Quantum bond vibrations in an acyclic C₁₁H₁₃⁺ skeleton

In a Su–Schrieffer–Heeger model without Coulomb terms, 10 π electrons in all, each of spin ½, move on 11 carbon atoms, bonded along 1–2–3–4–5–6–7–8–9–10, 6–11. The one-electron matrix h has −t on each of the 10 bonds, and each t is the coordinate of its own untruncated oscillator, with the potential (t − 1)²/κ and the quantum ω. In units of an unstrained bond's hopping, κ = 0.4 and ω = 0.1. Enclose the ground energy E, counted from the free oscillators' zero-point energy.

Bounds are rounded outwards (lower ones down, upper ones up), and both terms of a bond's energy are rounded so as to lower it. The tables' gaps come from the printed numbers.

At t = 1, det(x + h) = x(x² − 2)(x⁸ − 8x⁶ + 19x⁴ − 13x² + 2). The occupied Hückel levels are −2.036, −1.691, −1.414, −0.884, −0.465, which before rounding give −12.979. A Lewis structure that doubles 2–3, 4–5, 6–11, 7–8, 9–10, at t = 1.4, gives E ≤ −5·2.4 = −12.

At any geometry the electrons' energy is at least −tr|X| − μ, with X = h − μ, and tr|X| ≤ tr(A + XA⁻¹X)/2 for every matrix A > 0. That is quadratic in the t's, so H lies above a set of softened harmonic oscillators. For μ = 0 and a diagonal A, each atom adds −A/2. A bond gains −ct², with c the mean of 1/A on its two atoms, and its ground energy is −c/(1 − κc) + (ω/2)(√(1 − κc) − 1).
A = 1.8, as in McClelland's bound, gives E ≥ −11·0.9 − 10(0.7143 + 0.006) = −17.103. Better, take A = 1.3 on the three atoms with one bond, 1.8 on the seven atoms with two bonds and 2.2 on the one atom with three bonds:
two bonds of type 1–2: c = 155/234, 1 − κc = 86/117, energy −0.9012 − 0.0072
one bond of type 1–3: c = 175/286, 1 − κc = 108/143, energy −0.8102 − 0.0066
five bonds of type 2–2: c = 5/9, 1 − κc = 7/9, energy −0.7143 − 0.006
two bonds of type 2–3: c = 50/99, 1 − κc = 79/99, energy −0.633 − 0.0054
So E ≥ −(3·1.3 + 7·1.8 + 1·2.2)/2 − 2·0.9084 − 1·0.8168 − 5·0.7203 − 2·0.6384 = −16.8619.

From above, relaxing the bonds to t = 1 + κp, with p the bond order, moves the levels to −2.52, −2.13, −1.79, −1.17, −0.69, at an elastic cost of 1.810. From the unrounded levels, that determinant gives E ≤ −14.770, and mixing in states with one phonon and one electron–hole pair gives E ≤ −14.792 (30 ms). The unrounded levels' HOMO–LUMO gap goes from 0.465 to 0.686. The tables give upper minus lower bound relative to the upper bound's gain over Hückel, here 1.813. The choice A = |X|, with μ at the Fermi level, makes the inequality exact at one geometry. At the relaxed one its diagonal is 1.19, 1.74, 1.54, 1.68, 1.51, 2.02, 1.58, 1.62, 1.72, 1.23, 1.09. The first two rows are worked above, and each later bound is a separate certificate with a full matrix A.
A | E ≥ | gap
a number | −17.103 | 127%
by number of bonds | −16.8619 | 114%
|X| with every t ≈ 1.26 | −15.003 | 12%
|X| at the relaxed geometry | −14.885 | 5.1%
optimized (30 ms) | −14.882 | 5.0%

At the relaxed geometry the comparison potential touches the true one and is convex, so for classical nuclei that geometry is the global minimum (to 10⁻⁶ in energy). The optimized A leaves frequencies of 0.67, 0.68, 0.71, 0.71, 0.76, 0.80, 0.85, 0.87, 0.88, 0.89 times ω. Against the determinant it loses 0.112, 2.3% of that in the potential's minimum and 97.7% in zero-point energy, while the phonon admixture gains 0.022. Uncertified:
bonds | Hückel p | relaxed t | mean t in the lower bound
1–2 | 0.81 | 1.33 | 1.33
2–3 | 0.55 | 1.21 | 1.21
3–4 | 0.65 | 1.26 | 1.26
4–5 | 0.67 | 1.27 | 1.27
5–6 | 0.49 | 1.19 | 1.19
6–7 | 0.43 | 1.15 | 1.16
6–11 | 0.73 | 1.31 | 1.30
7–8 | 0.81 | 1.34 | 1.33
8–9 | 0.48 | 1.17 | 1.17
9–10 | 0.88 | 1.36 | 1.36

one change | range of relaxed t | E ≥, relaxed A | E ≥, optimized A | E ≤ | gap
ω = 0.03 | as above | −14.805 | −14.805 | −14.777 | 1.6%
ω = 0.3 | as above | −15.111 | −15.089 | −14.829 | 14%
ω = 0.5 | as above | −15.337 | −15.284 | −14.859 | 23%
ω = 1 | as above | −15.902 | −15.734 | −14.919 | 42%
κ = 0.1 | 1.04 to 1.09 | −13.456 | −13.456 | −13.429 | 6.0%
κ = 0.2 | 1.08 to 1.18 | −13.932 | −13.931 | −13.882 | 5.4%
κ = 0.3 | 1.12 to 1.27 | −14.408 | −14.406 | −14.336 | 5.2%
κ = 1.2 | 1.37 to 2.13 | unstable | −18.713 | −18.493 | 4.0%
κ = 1.5 | 1.42 to 2.43 | unstable | −20.175 | −19.904 | 3.9%